Raising a lower bound with many small moment matrices: 6 electrons in 5 orbitals of CuCl₄⁻ with its Cu–Cl5 bond stretched to 2.45 Å

CuCl₄⁻, tetrahedral at the metal, with its Cu–Cl5 bond stretched from 2.15 to 2.45 Å. Bond lengths in Å: Cu–Cl2, Cu–Cl3, Cu–Cl4 2.15. We keep 6 electrons in 5 localized RHF/def2-SVP orbitals, and freeze the other 92. Filled in the mean field: 1 = σ(Cu–Cl3), 2 = p(Cl5), 3 = p′(Cl5). Empty: 4 = d(Cu) + p(Cl2) + p(Cl3) + p(Cl4), 5 = outer sp(Cu) + d(Cl5). Outer orbitals lie beyond the valence shells.

Let a_p and b_p remove an up and a down electron from orbital p, and E_pq = a_p†a_q + b_p†b_q. Then H = Σ h_pq E_pq + ½ Σ (pq|rs) (E_pq E_rs − δ_qr E_ps) is defined by these rounded integrals, with h_pq = h_qp and (pq|rs) = (qp|rs) = (rs|pq). Any others are set to zero. That can drop small repulsion integrals, apart from their mean field, which we add to h. With that and the rounding, this H is only a model of the active space. Energies are in millihartree.
h11 = −1675, h22 = −1957, h33 = −1915, h44 = −1445, h55 = −1071, h12 = −34, h13 = −7, h14 = 97, h15 = −6, h23 = 18, h24 = −50, h25 = −61, h34 = −68, h35 = −25, h45 = −28
(11|11) = 506, (11|22) = 185, (11|33) = 172, (11|44) = 381, (11|55) = 204, (22|22) = 478, (22|33) = 434, (22|44) = 222, (22|55) = 439, (33|33) = 494, (33|44) = 208, (33|55) = 435, (44|44) = 465, (44|55) = 233, (55|55) = 444
(14|14) = 114, (15|15) = 7, (23|23) = 27, (24|24) = 14, (25|25) = 75, (34|34) = 24, (35|35) = 61, (45|45) = 8
(11|14) = 18, (11|24) = −35, (11|25) = −11, (11|34) = −42, (11|35) = −13, (11|45) = −28, (22|14) = −33, (22|23) = −8, (22|24) = 35, (22|25) = 27, (22|34) = 39, (22|35) = 15, (22|45) = 20, (33|14) = −28, (33|23) = −10, (33|24) = 32, (33|25) = 28, (33|34) = 55, (33|35) = 19, (33|45) = 20, (44|12) = 24, (44|13) = 26, (44|14) = −113, (44|15) = 13, (44|23) = 13, (44|24) = −43, (44|25) = −22, (44|34) = −56, (44|35) = −12, (44|45) = −17, (55|14) = −31, (55|24) = 28, (55|25) = 39, (55|34) = 38, (55|35) = 21, (55|45) = 21
(12|14) = −20, (12|25) = −6, (12|34) = −6, (13|14) = −21, (13|34) = −6, (14|15) = −16, (14|23) = −6, (14|24) = 15, (14|25) = 12, (14|34) = 22, (24|25) = 12, (24|34) = 16, (24|45) = 6, (25|34) = 11, (25|35) = 8, (25|45) = 10, (34|35) = 9, (34|45) = 8, (35|45) = 12

E₀ is the lowest energy of this finite-basis H for 6 electrons with total spin 0. ⟨H⟩ is linear in the moments γ_pq = ⟨E_pq⟩ and Γ(pq|rs) = ⟨E_pq E_rs⟩ − δ_qr γ_ps, the spin-free one- and two-electron reduced density matrices (RDMs). As H is real, we can take the state to be real, with γ_pq = γ_qp and Γ(pq|rs) = Γ(rs|pq) = Γ(qp|sr). Minimizing ⟨H⟩ over all values of the moments that meet a chosen set of necessary conditions is a semidefinite program, and gives a lower bound (the variational 2-RDM method, or bootstrap).

Our operators are the excitations E_pq, the triplet excitations M_pq = √6 b_p†a_q, the singlet pairs S_pq = b_q a_p + b_p a_q, the triplet pairs T_pq = √6 a_q a_p, the hole pairs S† and T†, and c_p = √2 a_p and c†. The square roots only clear fractions. Averaging a state over all directions of its spin leaves γ and Γ unchanged, so we always do so, for trial states too. Then γ and Γ determine the averages of our operators' products, through ⟨a_p†a_q⟩ = γ_pq/2, ⟨a_p†b_r†b_s a_q⟩ = [2Γ(pq|rs) + Γ(ps|rq)]/6 and ⟨a_p†a_r†a_s a_q⟩ = [Γ(pq|rs) − Γ(ps|rq)]/6, and the same with a and b exchanged.

The N-representability conditions that we impose are:
- Sum rules, two for the number of electrons and one for the total spin: Σ γ_pp = 6, Σ_r Γ(pq|rr) = 5γ_pq and Σ_r Γ(pr|rq) = −γ_pq.
- The square O†O has ⟨O†O⟩ ≥ 0 for every real combination O of the operators in a chosen basis, so that their moment matrix ⟨A†B⟩ is positive semidefinite. It has a block for each type of operator, and the constant 1 counts as type E. Complete blocks give the P (S, T), Q (S†, T†) and G (E, M) conditions.

For a cubic operator O, the three-body terms cancel in the anticommutator {O†, O} = O†O + OO†, which we take as its square. So ⟨{O†, O}⟩ ≥ 0 is one more condition on the same moments (Erdahl). Cubic operators in the basis get blocks of their own, with entries ⟨{A†, B}⟩. The blocks Ec and Ma hold the products E_pq c_r (spin 1/2) and M_pq a_r (spin 3/2), and if complete they give the T2 condition. Sc and Ta hold S_pq c_r (spin 1/2) and T_pq a_r (spin 3/2), and give T1. Not all are independent, as S_pq c_r + S_qr c_p + S_rp c_q = 0.

This H is small enough to diagonalize, so we do that first. To make a trial state, we take the main kets of the exact lowest state, and optimize and round their amplitudes. This trial state, which we don't normalize, gives an upper bound. In its kets, pq creates the singlet pair a_p†b_q† + a_q†b_p†, and pp creates a_p†b_p†.
ψ = 1000|11 22 33⟩ − 195|22 33 44⟩ − 143|11 22 34⟩ + 108|13 22 44⟩ − 86|11 22 44⟩ − 58|14 22 33⟩ − 42|11 33 55⟩ + 40|11 24 33⟩ + 38|11 23 44⟩ − 33|11 22 55⟩ + 31|12 33 44⟩ − 18|11 22 45⟩ − 17|11 25 34⟩ + 12|22 33 45⟩ − 10|11 33 44⟩ − 10|11 33 45⟩ + 9|33 44 55⟩ − 7|14 25 33⟩ + 7|22 44 55⟩ + 6|11 25 33⟩ + 6|15 22 44⟩ + 5|11 34 55⟩ + 5|13 25 44⟩ + 4|11 23 55⟩ − 4|13 44 55⟩ − 4|25 33 44⟩ − 3|11 25 44⟩ + 3|11 44 55⟩ + 3|14 22 55⟩ + 3|14 33 55⟩ + 2|11 22 35⟩ − 2|11 24 55⟩ + 2|11 35 44⟩ + 2|12 35 44⟩ − 2|15 24 33⟩ − 2|22 33 55⟩ − |23 44 55⟩ − |24 33 55⟩
Its energy is U ≈ −6545.096, and its correlation energy, counted from its first ket, is 39. The orbitals hold 1.90, 1.99, 1.92, 0.18 and 0.01 electrons. By the gap we mean U minus the lower bound, and by a gain or loss a rise or fall of the lower bound. We also use E₀ to judge our progress and decide when to stop.

We start with every linear and quadratic operator in the basis. The bound is then −6547.058.

Small matrices are cheaper than large ones, so instead of enlarging that basis we now choose small sets of operators of one type, and require each set's own moment matrix to be positive semidefinite. Sets may overlap. A step can start a new set, extend one, or merge two, and its cost is the number of new entries below the diagonal. At each step we look for moves that would rule out the current minimizer, and shortlist them by cheap estimates that use ψ. We try each candidate by solving again, and keep the one that gains most for its cost. Those that we show or work through are picked afterwards: the best of each sort of move, and a random sample of the others. Choices are made before rounding, and ties or very near ties are broken arbitrarily. Gains, losses and computed bounds follow from the rounded gaps, so a very small gain or loss shows as zero. Moments, matrix entries, weights and other diagnostics are each rounded from unrounded values, so they can disagree in the last digits, or show as zero when small. Numbers are computed in floating point unless they are called proved. Proved bounds are rounded outwards, and the windows between them come from the printed numbers, as do percentages. By the minimizer we mean the optimal moments, taken near their analytic centre if they aren't unique.

Steps 1 and 2, showing only what we keep:
step | gap | choice | cost | gain
1 | 1.962 | start {S35c2, S44c5} | 1 | 0.203
2 | 1.759 | add S23c5 to {S35c2, S44c5} | 2 | 0.184

The dual solution is a certificate: it writes ⟨H⟩ as the bound plus nonnegative terms, such as weighted squares. A term's slack is its value in ψ, so the slacks add up to the gap and show where the bound, or ψ, falls short. In a tight certificate, an operator's square can therefore have a large weight only if the operator nearly annihilates ψ. A certificate's split into squares isn't unique, so squares that we quote in different places can come from different splits.

Step 3. The gap is 1.575. We try 18 candidates, and show 7.
Slack in each block or other part of the certificate, leaving out any that rounds to zero: E 0.73, M 0.23, S 0.16, S† 0.26, T† 0.13, Sc 0.07.
Terms with most slack, taking at most one from each block: the square of E45 + 0.37 E35 − 0.25 E44 + 0.58 + … with weight 68 has 0.35; the square of M11 + 0.9 M44 + 0.84 M33 + 0.81 M22 + … with weight 41 has 0.15; the square of S33† + 0.33 S34† + 0.32 S22† + 0.1 S25† + … with weight 96 has 0.12.
The off-diagonal moments that lower the minimizer's energy most, relative to ψ, are Γ(35|35) = −0.081 (−0.062 in ψ; coefficient 61 in ⟨H⟩, counting every term with this moment), Γ(14|41) = −0.086 (−0.076 in ψ; coefficient 114 in ⟨H⟩), Γ(25|25) = −0.096 (−0.083 in ψ; coefficient 75 in ⟨H⟩) and Γ(14|22) = −0.105 (−0.112 in ψ; coefficient −66 in ⟨H⟩).
candidate | a violated O | ⟨{O†, O}⟩ | in ψ | cost | gain
add S23c4 to {S23c5, S35c2, S44c5} | S35c2 − 0.7 S23c5 − 0.07 S23c4 − 0.05 S44c5 | −0.0011 | 0.0013 | 3 | 0.044
add S24c5 to {S23c5, S35c2, S44c5} | S23c5 + 0.4 S24c5 + 0.06 S44c5 | −0.0025 | 0.0027 | 3 | 0.106
start {M32a5, M42a5, M44a5, M53a5} | M42a5 − 0.6 M53a5 − 0.3 M32a5 + 0.3 M44a5 | −0.012 | 0.0067 | 6 | 0.143
start {M42a5, M53a5} | M53a5 − 0.7 M42a5 | −0.0032 | 0.0060 | 1 | 0.020
start {M52a4, M54a5} | M54a5 + 0.06 M52a4 | −0.0013 | 0.0027 | 1 | 0.016
start {S22c5, S23c5, S24c5, S33c5} | S22c5 + 0.5 S23c5 − 0.5 S33c5 + 0.4 S24c5 | −0.018 | 0.0039 | 6 | 0.355
start {S22c5, S23c5, S33c5, S45c2} | S22c5 + 0.5 S23c5 − 0.5 S33c5 − 0.4 S45c2 | −0.015 | 0.0044 | 6 | 0.260
We start {S22c5, S23c5, S24c5, S33c5}.

Step 4. The gap is 1.220. We try 18 candidates, and show 7.
For A = S35c2, B = S23c5, C = S34c2 and D = S44c5,
⟨{A†, A}⟩ = 4 − 2γ22 − 2γ33 − 2γ55 + Γ(22|33) + Γ(22|55) + 2Γ(33|55) + 2Γ(35|53) = 0.0037
⟨{A†, B}⟩ = −2 + γ22 + γ33 + γ55 − Γ(22|33) − Γ(23|32) + Γ(25|52) − Γ(33|55) − Γ(35|53) = −0.00431, ⟨{B†, B}⟩ = 4 − 2γ22 − 2γ33 − 2γ55 + 2Γ(22|33) + Γ(22|55) + 2Γ(23|32) + Γ(33|55) = 0.0125
⟨{A†, C}⟩ = −2γ45 + Γ(22|45) + 2Γ(33|45) + 2Γ(34|53) = −0.0205, ⟨{B†, C}⟩ = γ45 + Γ(24|52) − Γ(33|45) − Γ(34|53) = 0.013, ⟨{C†, C}⟩ = 4 − 2γ22 − 2γ33 − 2γ44 + Γ(22|33) + Γ(22|44) + 2Γ(33|44) + 2Γ(34|43) = 0.36
⟨{A†, D}⟩ = −2Γ(24|34) = 0.139, ⟨{B†, D}⟩ = 4Γ(24|34) = −0.279, ⟨{C†, D}⟩ = 2Γ(25|34) = −0.12, ⟨{D†, D}⟩ = 8 − 8γ44 − 4γ55 + 4Γ(44|44) + 4Γ(44|55) = 7.06
So O = A − 0.7B + 0.07C − 0.05D has ⟨{O†, O}⟩ = −0.0015, against 0.0017 in ψ.
candidate | a violated O | ⟨{O†, O}⟩ | in ψ | cost | gain
merge {S23c5, S35c2, S44c5} and {S22c5, S23c5, S24c5, S33c5} | S35c2 + 0.9 S22c5 − 0.8 S33c5 − 0.1 S24c5 − 0.09 S44c5 | −0.0039 | 0.0037 | 6 | 0.082
add S23c4 to {S23c5, S35c2, S44c5} | S35c2 − 0.8 S23c5 − 0.1 S23c4 − 0.05 S44c5 | −0.0015 | 0.0017 | 3 | 0.053
add S34c2 to {S23c5, S35c2, S44c5} | S35c2 − 0.7 S23c5 + 0.07 S34c2 − 0.05 S44c5 | −0.0015 | 0.0017 | 3 | 0.050
add S45c2 to {S23c5, S35c2, S44c5} | S35c2 − 0.8 S23c5 + 0.6 S45c2 − 0.06 S44c5 | −0.0041 | 0.0033 | 3 | 0.080
start {M11a4, M33a4, M42a4, M43a4} | M33a4 + 0.8 M11a4 + 0.4 M43a4 − 0.35 M42a4 | −0.0018 | 0.0015 | 6 | 0.016
start {S22c5, S33c4, S33c5, S34c5} | S22c5 − 0.9 S33c5 − 0.5 S34c5 − 0.1 S33c4 | −0.0057 | 0.0048 | 6 | 0.031
start {S22c5, S33c5, S34c5} | S22c5 − 0.8 S33c5 − 0.4 S34c5 | −0.0030 | 0.0038 | 3 | 0.012
We add S45c2 to {S23c5, S35c2, S44c5}.

Step 5. The gap is 1.140. We try 22 candidates, and show 9.
Terms with most slack: the square of E45 + 0.63 E25 + 0.55 E35 + 0.76 + … with weight 45 has 0.27; the square of S33† + 0.44 S34† + 0.33 S23† + 0.31 S22† + … with weight 106 has 0.13.
The minimizer has Γ(11|44) = 0.181 (0.170 in ψ) and Γ(13|44) = −0.1297 (−0.1270 in ψ; coefficient 52 in ⟨H⟩). For A = M11a4, B = M31a4, C = M13a4 and D = M12a4,
⟨{A†, A}⟩ = 3γ11 − 3Γ(11|11) − Γ(11|44) − 2Γ(14|41) = 0.0704
⟨{A†, B}⟩ = 3γ13 − 3Γ(11|13) − 2Γ(13|44) − Γ(14|43) = 0.0614, ⟨{B†, B}⟩ = 3γ33 − 2Γ(11|33) + Γ(11|44) − Γ(13|31) − Γ(14|41) − 2Γ(33|44) − Γ(34|43) = 0.0550
⟨{A†, C}⟩ = −3Γ(11|13) + Γ(13|44) − Γ(14|43) = −0.1125, ⟨{B†, C}⟩ = −3Γ(13|13) = −0.0864, ⟨{C†, C}⟩ = 3γ11 − 2Γ(11|33) − 2Γ(11|44) − Γ(13|31) − Γ(14|41) + Γ(33|44) − Γ(34|43) = 0.212
⟨{A†, D}⟩ = −3Γ(11|12) + Γ(12|44) − Γ(14|42) = −0.034, ⟨{B†, D}⟩ = −3Γ(12|13) = −0.038, ⟨{C†, D}⟩ = −2Γ(11|23) − Γ(12|31) + Γ(23|44) − Γ(24|43) = −0.018, ⟨{D†, D}⟩ = 3γ11 − 2Γ(11|22) − 2Γ(11|44) − Γ(12|21) − Γ(14|41) + Γ(22|44) − Γ(24|42) = 0.27
So O = A − 0.6B + 0.3C + 0.06D has ⟨{O†, O}⟩ = −0.0018, against 0.0016 in ψ.
candidate | a violated O | ⟨{O†, O}⟩ | in ψ | cost | gain
merge {S22c5, S23c5, S24c5, S33c5} and {S23c5, S35c2, S44c5, S45c2} | S22c5 − 0.8 S33c5 + 0.7 S35c2 − 0.1 S45c2 − 0.07 S44c5 | −0.0027 | 0.0033 | 9 | 0.033
add S13c4 to {S22c5, S23c5, S24c5, S33c5} | S22c5 + 0.7 S23c5 − 0.6 S33c5 + 0.48 S24c5 + 0.06 S13c4 | −0.00037 | 0.0036 | 4 | 0.012
add S34c5 to {S22c5, S23c5, S24c5, S33c5} | S22c5 − 0.8 S33c5 − 0.4 S34c5 | −0.0014 | 0.0038 | 4 | 0.009
add S11c2 to {S23c5, S35c2, S44c5, S45c2} | S35c2 − 0.75 S23c5 + 0.5 S45c2 − 0.06 S44c5 − 0.02 S11c2 | −0.0011 | 0.0032 | 4 | 0.039
add S11c4 to {S23c5, S35c2, S44c5, S45c2} | S35c2 − 0.8 S23c5 + 0.31 S45c2 − 0.06 S44c5 − 0.04 S11c4 | −0.00029 | 0.0021 | 4 | 0.014
add S33c5 to {S23c5, S35c2, S44c5, S45c2} | S35c2 − 0.8 S23c5 + 0.3 S45c2 − 0.2 S33c5 − 0.074 S44c5 | −0.00070 | 0.0021 | 4 | 0.018
add S55c2 to {S23c5, S35c2, S44c5, S45c2} | S35c2 − 0.6 S23c5 + 0.3 S45c2 + 0.1 S55c2 − 0.05 S44c5 | −0.00065 | 0.0018 | 4 | 0.021
start {M11a4, M12a4, M13a4, M31a4} | M11a4 − 0.6 M31a4 + 0.3 M13a4 + 0.06 M12a4 | −0.0018 | 0.0016 | 6 | 0.014
start {S22c5, S33c5, S34c5} | S22c5 − 0.8 S33c5 − 0.4 S34c5 | −0.0014 | 0.0038 | 3 | 0.003
We add S11c2 to {S23c5, S35c2, S44c5, S45c2}.

Step 6. The gap is 1.101. We try 20 candidates, and show 6.
Off the diagonal, the energy is lowered most by Γ(35|35) = −0.074 (−0.062 in ψ; coefficient 61 in ⟨H⟩), Γ(24|33) = 0.146 (0.156 in ψ; coefficient 64 in ⟨H⟩), Γ(14|41) = −0.081 (−0.076 in ψ; coefficient 114 in ⟨H⟩) and Γ(14|22) = −0.104 (−0.112 in ψ; coefficient −66 in ⟨H⟩).
candidate | a violated O | ⟨{O†, O}⟩ | in ψ | cost | gain
merge {S22c5, S23c5, S24c5, S33c5} and {S11c2, S23c5, S35c2, S44c5, S45c2} | S22c5 − 0.8 S33c5 + 0.6 S35c2 − 0.2 S45c2 − 0.07 S44c5 + 0.002 S11c2 | −0.0032 | 0.0034 | 12 | 0.042
add S13c4 to {S22c5, S23c5, S24c5, S33c5} | S22c5 + 0.7 S23c5 − 0.6 S33c5 + 0.47 S24c5 + 0.05 S13c4 | −0.00036 | 0.0035 | 4 | 0.011
add S22c4 to {S22c5, S23c5, S24c5, S33c5} | S22c5 + 0.7 S23c5 − 0.6 S33c5 + 0.5 S24c5 + 0.05 S22c4 | −0.0013 | 0.0029 | 4 | 0.030
add S12c4 to {S11c2, S23c5, S35c2, S44c5, S45c2} | S35c2 − 0.95 S23c5 + 0.3 S45c2 + 0.08 S12c4 − 0.06 S44c5 − 0.01 S11c2 | −0.00092 | 0.0019 | 5 | 0.035
add S23c4 to {S11c2, S23c5, S35c2, S44c5, S45c2} | S35c2 − 0.9 S23c5 − 0.07 S23c4 − 0.05 S44c5 | −0.00045 | 0.0014 | 5 | 0.024
start {S22c5, S33c4, S33c5, S34c5} | S22c5 − 0.8 S33c5 − 0.4 S34c5 − 0.1 S33c4 | −0.0022 | 0.0043 | 6 | 0.007
We add S22c4 to {S22c5, S23c5, S24c5, S33c5}.

Step 7. The gap is 1.071. We try 21 candidates, and show 7.
Slack by part: E 0.47, M 0.10, S 0.06, S† 0.23, T† 0.05, Sc 0.16.
candidate | a violated O | ⟨{O†, O}⟩ | in ψ | cost | gain
merge {S11c2, S23c5, S35c2, S44c5, S45c2} and {S22c4, S22c5, S23c5, S24c5, S33c5} | S22c5 − 0.8 S33c5 + 0.8 S35c2 + 0.2 S24c5 − 0.07 S44c5 + 0.03 S22c4 | −0.0040 | 0.0030 | 16 | 0.038
add S11c5 to {S11c2, S23c5, S35c2, S44c5, S45c2} | S35c2 − 0.9 S23c5 + 0.27 S45c2 − 0.1 S11c5 − 0.08 S44c5 − 0.01 S11c2 | −0.00032 | 0.0020 | 5 | 0.009
add S12c4 to {S11c2, S23c5, S35c2, S44c5, S45c2} | S35c2 − 0.9 S23c5 + 0.3 S45c2 + 0.07 S12c4 − 0.06 S44c5 − 0.01 S11c2 | −0.00085 | 0.0018 | 5 | 0.032
add S23c4 to {S11c2, S23c5, S35c2, S44c5, S45c2} | S35c2 − 0.8 S23c5 − 0.07 S23c4 − 0.05 S44c5 | −0.00030 | 0.0012 | 5 | 0.018
add S33c5 to {S11c2, S23c5, S35c2, S44c5, S45c2} | S35c2 − 0.8 S23c5 + 0.3 S45c2 − 0.2 S33c5 − 0.07 S44c5 − 0.01 S11c2 | −0.00062 | 0.0020 | 5 | 0.019
add S55c2 to {S11c2, S23c5, S35c2, S44c5, S45c2} | S35c2 − 0.6 S23c5 + 0.3 S45c2 + 0.1 S55c2 − 0.05 S44c5 − 0.01 S11c2 | −0.00055 | 0.0017 | 5 | 0.016
start {S22c5, S33c5, S34c5, S35c2} | S22c5 − 0.8 S33c5 + 0.8 S35c2 − 0.5 S34c5 | −0.0032 | 0.0040 | 6 | 0.006
We add S12c4 to {S11c2, S23c5, S35c2, S44c5, S45c2}.

Step 8. The gap is 1.039. We try 21 candidates, and show 5.
The minimizer has Γ(33|33) = 1.850 (1.862 in ψ) and Γ(33|34) = −0.252 (−0.245 in ψ; coefficient 110 in ⟨H⟩). For A = S22c5, B = S33c5, C = S35c2 and D = S34c5,
⟨{A†, A}⟩ = 8 − 8γ22 − 4γ55 + 4Γ(22|22) + 4Γ(22|55) = 0.0109
⟨{A†, B}⟩ = 4Γ(23|23) = 0.0187, ⟨{B†, B}⟩ = 8 − 8γ33 − 4γ55 + 4Γ(33|33) + 4Γ(33|55) = 0.0739
⟨{A†, C}⟩ = 2γ23 − 2Γ(22|23) − 2Γ(23|55) − 2Γ(25|53) = −0.0018, ⟨{B†, C}⟩ = 2γ23 − 2Γ(23|33) + 2Γ(25|53) = −0.0101, ⟨{C†, C}⟩ = 4 − 2γ22 − 2γ33 − 2γ55 + Γ(22|33) + Γ(22|55) + 2Γ(33|55) + 2Γ(35|53) = 0.0040
⟨{A†, D}⟩ = 4Γ(23|24) = −0.0076, ⟨{B†, D}⟩ = −4γ34 + 4Γ(33|34) + 2Γ(34|55) = −0.0963, ⟨{C†, D}⟩ = γ24 − Γ(23|34) − Γ(24|33) + Γ(25|54) = 0.0209, ⟨{D†, D}⟩ = 4 − 2γ33 − 2γ44 − 2γ55 + 2Γ(33|44) + Γ(33|55) + 2Γ(34|43) + Γ(44|55) = 0.168
So O = A − 0.8B + 0.8C − 0.5D has ⟨{O†, O}⟩ = −0.0033, against 0.0040 in ψ.
candidate | a violated O | ⟨{O†, O}⟩ | in ψ | cost | gain
merge {S22c4, S22c5, S23c5, S24c5, S33c5} and {S11c2, S12c4, S23c5, S35c2, S44c5, S45c2} | (no short one found with round coefficients and a sizeable violation) | – | – | 20 | 0.054
add S33c4 to {S22c4, S22c5, S23c5, S24c5, S33c5} | S22c5 + 0.7 S23c5 − 0.63 S33c5 + 0.5 S24c5 − 0.05 S33c4 + 0.03 S22c4 | −0.00066 | 0.0025 | 5 | 0.019
add S55c1 to {S11c2, S12c4, S23c5, S35c2, S44c5, S45c2} | (no short one found with round coefficients and a sizeable violation) | – | – | 6 | 0.016
start {M42a5, M44a5, M53a5, M54a5} | M42a5 − 0.8 M54a5 − 0.7 M53a5 + 0.2 M44a5 | −0.0019 | 0.0069 | 6 | 0.002
start {S22c5, S33c5, S34c5, S35c2} | S22c5 − 0.8 S33c5 + 0.8 S35c2 − 0.5 S34c5 | −0.0033 | 0.0040 | 6 | 0.007
We add S33c4 to {S22c4, S22c5, S23c5, S24c5, S33c5}.

Step 9. The gap is 1.020. We try 19 candidates, and show 6.
candidate | a violated O | ⟨{O†, O}⟩ | in ψ | cost | gain
merge {S11c2, S12c4, S23c5, S35c2, S44c5, S45c2} and {S22c4, S22c5, S23c5, S24c5, S33c4, S33c5} | S22c5 − 0.8 S33c5 + 0.2 S24c5 − 0.06 S33c4 − 0.06 S44c5 + 0.02 S22c4 | −0.0020 | 0.0037 | 25 | 0.056
add S11c5 to {S11c2, S12c4, S23c5, S35c2, S44c5, S45c2} | (no short one found with round coefficients and a sizeable violation) | – | – | 6 | 0.006
add S13c4 to {S11c2, S12c4, S23c5, S35c2, S44c5, S45c2} | (no short one found with round coefficients and a sizeable violation) | – | – | 6 | 0.005
add S33c5 to {S11c2, S12c4, S23c5, S35c2, S44c5, S45c2} | S35c2 − 0.9 S23c5 − 0.2 S33c5 − 0.074 S44c5 + 0.07 S12c4 − 0.006 S11c2 | −0.00036 | 0.0017 | 6 | 0.024
add S11c2 to {S22c4, S22c5, S23c5, S24c5, S33c4, S33c5} | (no short one found with round coefficients and a sizeable violation) | – | – | 6 | 0.006
start {S22c5, S33c5, S34c5, S35c2} | S22c5 + 0.9 S35c2 − 0.8 S33c5 − 0.5 S34c5 | −0.0031 | 0.0043 | 6 | 0.005
We add S33c5 to {S11c2, S12c4, S23c5, S35c2, S44c5, S45c2}.

Step 10. The gap is 0.996. We try 19 candidates, and show 7.
candidate | a violated O | ⟨{O†, O}⟩ | in ψ | cost | gain
merge {S22c4, S22c5, S23c5, S24c5, S33c4, S33c5} and {S11c2, S12c4, S23c5, S33c5, S35c2, S44c5, S45c2} | (no short one found with round coefficients and a sizeable violation) | – | – | 20 | 0.032
add S13c5 to {S22c4, S22c5, S23c5, S24c5, S33c4, S33c5} | S22c5 − 0.8 S33c5 + 0.55 S13c5 | −0.0015 | 0.0068 | 6 | 0.005
add S35c4 to {S22c4, S22c5, S23c5, S24c5, S33c4, S33c5} | S22c5 − 0.7 S33c5 + 0.59 S35c4 + 0.27 S24c5 − 0.08 S33c4 | −0.00068 | 0.0045 | 6 | 0.014
add S44c5 to {S22c4, S22c5, S23c5, S24c5, S33c4, S33c5} | S22c5 − 0.8 S33c5 − 0.07 S44c5 − 0.06 S33c4 | −0.0016 | 0.0044 | 6 | 0.010
add S22c5 to {S11c2, S12c4, S23c5, S33c5, S35c2, S44c5, S45c2} | S22c5 − 0.8 S33c5 + 0.8 S35c2 − 0.08 S44c5 | −0.0037 | 0.0036 | 7 | 0.007
add S35c4 to {S11c2, S12c4, S23c5, S33c5, S35c2, S44c5, S45c2} | (no short one found with round coefficients and a sizeable violation) | – | – | 7 | 0.018
start {M22a4, M31a2, M42a4, M54a5} | M54a5 − 0.8 M22a4 − 0.2 M42a4 − 0.1 M31a2 | −0.00065 | 0.0014 | 6 | 0.004
We add S35c4 to {S11c2, S12c4, S23c5, S33c5, S35c2, S44c5, S45c2}.

Step 11. The gap is 0.978. We try 18 candidates, and show 7.
The minimizer has Γ(33|33) = 1.850 (1.862 in ψ). For A = S22c5, B = S33c5, C = S33c4 and D = S44c5,
⟨{A†, A}⟩ = 8 − 8γ22 − 4γ55 + 4Γ(22|22) + 4Γ(22|55) = 0.0107
⟨{A†, B}⟩ = 4Γ(23|23) = 0.01880, ⟨{B†, B}⟩ = 8 − 8γ33 − 4γ55 + 4Γ(33|33) + 4Γ(33|55) = 0.0755
⟨{A†, C}⟩ = 0, ⟨{B†, C}⟩ = −4γ45 + 4Γ(33|45) = −0.035, ⟨{C†, C}⟩ = 8 − 8γ33 − 4γ44 + 4Γ(33|33) + 4Γ(33|44) = 0.32
⟨{A†, D}⟩ = 4Γ(24|24) = −0.0508, ⟨{B†, D}⟩ = 4Γ(34|34) = −0.632, ⟨{C†, D}⟩ = −4Γ(34|35) = 0.12, ⟨{D†, D}⟩ = 8 − 8γ44 − 4γ55 + 4Γ(44|44) + 4Γ(44|55) = 7.05
So O = A − 0.8B − 0.06C − 0.06D has ⟨{O†, O}⟩ = −0.0016, against 0.0034 in ψ.
candidate | a violated O | ⟨{O†, O}⟩ | in ψ | cost | gain
merge {S22c4, S22c5, S23c5, S24c5, S33c4, S33c5} and {S11c2, S12c4, S23c5, S33c5, S35c2, S35c4, S44c5, S45c2} | (no short one found with round coefficients and a sizeable violation) | – | – | 24 | 0.049
add S35c4 to {S22c4, S22c5, S23c5, S24c5, S33c4, S33c5} | S22c5 − 0.7 S33c5 + 0.6 S35c4 + 0.2 S24c5 − 0.08 S33c4 | −0.0010 | 0.0044 | 6 | 0.020
add S44c5 to {S22c4, S22c5, S23c5, S24c5, S33c4, S33c5} | S22c5 − 0.8 S33c5 − 0.06 S33c4 − 0.06 S44c5 | −0.0016 | 0.0034 | 6 | 0.009
add S55c3 to {S11c2, S12c4, S23c5, S33c5, S35c2, S35c4, S44c5, S45c2} | (no short one found with round coefficients and a sizeable violation) | – | – | 8 | 0.020
start {M11a4, M12a4, M13a4, M31a4} | M11a4 − 0.6 M31a4 + 0.3 M13a4 + 0.05 M12a4 | −0.0015 | 0.0016 | 6 | 0.011
start {S13c5, S22c5, S33c5} | S22c5 − 0.7 S33c5 + 0.5 S13c5 | −0.0015 | 0.0061 | 3 | 0.001
start {S22c5, S33c4, S33c5, S34c5} | S22c5 − 0.8 S33c5 − 0.4 S34c5 − 0.1 S33c4 | −0.0016 | 0.0043 | 6 | 0.004
We add S35c4 to {S22c4, S22c5, S23c5, S24c5, S33c4, S33c5}.

Step 12. The gap is 0.958. We try 20 candidates, and show 8.
The minimizer has Γ(13|44) = −0.1302 (−0.1270 in ψ; coefficient 52 in ⟨H⟩) and Γ(11|34) = −0.469 (−0.458 in ψ; coefficient −84 in ⟨H⟩). For A = M11a4, B = M31a4, C = M54a5 and D = M41a4,
⟨{A†, A}⟩ = 3γ11 − 3Γ(11|11) − Γ(11|44) − 2Γ(14|41) = 0.0706
⟨{A†, B}⟩ = 3γ13 − 3Γ(11|13) − 2Γ(13|44) − Γ(14|43) = 0.06197, ⟨{B†, B}⟩ = 3γ33 − 2Γ(11|33) + Γ(11|44) − Γ(13|31) − Γ(14|41) − 2Γ(33|44) − Γ(34|43) = 0.0554
⟨{A†, C}⟩ = Γ(11|55) + 2Γ(15|51) = −0.00114, ⟨{B†, C}⟩ = Γ(13|55) + 2Γ(15|53) = 0.0002, ⟨{C†, C}⟩ = 3γ55 − Γ(44|55) − 2Γ(45|54) − 3Γ(55|55) = 0.0023
⟨{A†, D}⟩ = 3γ14 − 3Γ(11|14) − 3Γ(14|44) = −0.0834, ⟨{B†, D}⟩ = 3γ34 − 2Γ(11|34) − Γ(13|41) − 3Γ(34|44) = −0.0659, ⟨{C†, D}⟩ = Γ(14|55) + 2Γ(15|54) = −0.0019, ⟨{D†, D}⟩ = 3γ44 − Γ(11|44) − 2Γ(14|41) − 3Γ(44|44) = 0.135
So O = A − 0.9B + 0.6C + 0.2D has ⟨{O†, O}⟩ = −0.0015, against 0.0043 in ψ.
candidate | a violated O | ⟨{O†, O}⟩ | in ψ | cost | gain
merge {S11c2, S12c4, S23c5, S33c5, S35c2, S35c4, S44c5, S45c2} and {S22c4, S22c5, S23c5, S24c5, S33c4, S33c5, S35c4} | (no short one found with round coefficients and a sizeable violation) | – | – | 20 | 0.029
add S11c5 to {S11c2, S12c4, S23c5, S33c5, S35c2, S35c4, S44c5, S45c2} | (no short one found with round coefficients and a sizeable violation) | – | – | 8 | 0.015
add S13c4 to {S11c2, S12c4, S23c5, S33c5, S35c2, S35c4, S44c5, S45c2} | (no short one found with round coefficients and a sizeable violation) | – | – | 8 | 0.023
add S13c5 to {S11c2, S12c4, S23c5, S33c5, S35c2, S35c4, S44c5, S45c2} | (no short one found with round coefficients and a sizeable violation) | – | – | 8 | 0.009
add S33c4 to {S11c2, S12c4, S23c5, S33c5, S35c2, S35c4, S44c5, S45c2} | (no short one found with round coefficients and a sizeable violation) | – | – | 8 | 0.008
add S55c1 to {S11c2, S12c4, S23c5, S33c5, S35c2, S35c4, S44c5, S45c2} | (no short one found with round coefficients and a sizeable violation) | – | – | 8 | 0.022
add S55c3 to {S11c2, S12c4, S23c5, S33c5, S35c2, S35c4, S44c5, S45c2} | (no short one found with round coefficients and a sizeable violation) | – | – | 8 | 0.020
start {M11a4, M31a4, M41a4, M54a5} | M11a4 − 0.9 M31a4 + 0.6 M54a5 + 0.2 M41a4 | −0.0015 | 0.0043 | 6 | 0.002
We add S13c4 to {S11c2, S12c4, S23c5, S33c5, S35c2, S35c4, S44c5, S45c2}.

Step 13. The gap is 0.935. We try 20 candidates, and show 5.
candidate | a violated O | ⟨{O†, O}⟩ | in ψ | cost | gain
merge {S22c4, S22c5, S23c5, S24c5, S33c4, S33c5, S35c4} and {S11c2, S12c4, S13c4, S23c5, S33c5, S35c2, S35c4, S44c5, S45c2} | (no short one found with round coefficients and a sizeable violation) | – | – | 24 | 0.023
add S55c2 to {S22c4, S22c5, S23c5, S24c5, S33c4, S33c5, S35c4} | (no short one found with round coefficients and a sizeable violation) | – | – | 7 | 0.004
add S55c1 to {S11c2, S12c4, S13c4, S23c5, S33c5, S35c2, S35c4, S44c5, S45c2} | (no short one found with round coefficients and a sizeable violation) | – | – | 9 | 0.028
add S55c2 to {S11c2, S12c4, S13c4, S23c5, S33c5, S35c2, S35c4, S44c5, S45c2} | (no short one found with round coefficients and a sizeable violation) | – | – | 9 | 0.010
start {M41a5, M42a5, M53a5, M54a5} | M42a5 − M54a5 − 0.5 M53a5 − 0.2 M41a5 | −0.0013 | 0.0074 | 6 | 0.001
We add S55c1 to {S11c2, S12c4, S13c4, S23c5, S33c5, S35c2, S35c4, S44c5, S45c2}.

Steps 14 to 20, showing only what we keep:
step | gap | choice | cost | gain
14 | 0.907 | add S34c5 to {S11c2, S12c4, S13c4, S23c5, S33c5, S35c2, S35c4, S44c5, S45c2, S55c1} | 10 | 0.013
15 | 0.894 | add S12c3 to {S11c2, S12c4, S13c4, S23c5, S33c5, S34c5, S35c2, S35c4, S44c5, S45c2, S55c1} | 11 | 0.012
16 | 0.882 | add S25c3 to {S22c4, S22c5, S23c5, S24c5, S33c4, S33c5, S35c4} | 7 | 0.009
17 | 0.873 | add S55c4 to {S22c4, S22c5, S23c5, S24c5, S25c3, S33c4, S33c5, S35c4} | 8 | 0.009
18 | 0.864 | start {M11a4, M13a4, M31a4} | 3 | 0.011
19 | 0.853 | add M12a4 to {M11a4, M13a4, M31a4} | 3 | 0.007
20 | 0.846 | add M41a4 to {M11a4, M12a4, M13a4, M31a4} | 4 | 0.009

We stop here to keep the program small. We end with 3 sets and 112 entries, for which the bound is −6545.933 and the gap is 0.837:
set | loss if removed
M11a4, M12a4, M13a4, M31a4, M41a4 | 0.027
S11c2, S12c3, S12c4, S13c4, S23c5, S33c5, S34c5, S35c2, S35c4, S44c5, S45c2, S55c1 | 0.382
S22c4, S22c5, S23c5, S24c5, S25c3, S33c4, S33c5, S35c4, S55c4 | 0.379
Merging all the sets of each type would take 163 entries and leave a gap of 0.816.

Completing every cubic block would leave a gap of 0.049.

The sum-of-squares certificate for the conditions that we chose, rounded to rational numbers and verified in exact arithmetic, proves E₀ ≥ −6545.933. These are some of its main squares:
weight | operator | slack
69 | E14 − 0.46 E44 − 0.3 E15 + 0.72 + … | 0.06
46 | S11† + 0.22 S44† − 0.19 S34† + 0.13 S12† + … | 0.02
34 | M14 − 0.28 M11 + 0.23 M44 − 0.17 M41 + … | 0.04
43 | S23c5 − 0.98 S35c2 − 0.39 S45c2 + 0.23 S33c5 + … | 0.07
31 | S22c5 − 0.68 S33c5 + 0.41 S24c5 − 0.37 S25c3 + … | 0.05
25 | M11a4 − 0.5 M31a4 + 0.23 M13a4 + 0.14 M41a4 + … | 0.03
To see why M14 and M41 go together, note that M14|22 33 44⟩ = −M41|11 22 33⟩. These kets have amplitudes −195 and 1000 in ψ, so they cancel in M14 − 0.2 M41. Its square averages to 0.073 in ψ, against 0.27 for M14 alone.
Since S22c5 takes an electron from the nearly empty orbital 5, and its adjoint puts an electron into the nearly full p(Cl5), both nearly annihilate ψ, and its square averages to only 0.013 there.
Since M31a4 puts an electron into the nearly full p′(Cl5), and its adjoint puts an electron into the nearly full σ(Cu–Cl3), both nearly annihilate ψ, and its square averages to only 0.050 there.

With the trial state, we have proved −6545.933 ≤ E₀ ≤ −6545.095, a window of 0.838, or 2.1% of ψ's correlation energy. Our earlier diagonalization gave E₀ ≈ −6545.140, so the lower bound is off by 0.793 and the upper by 0.045.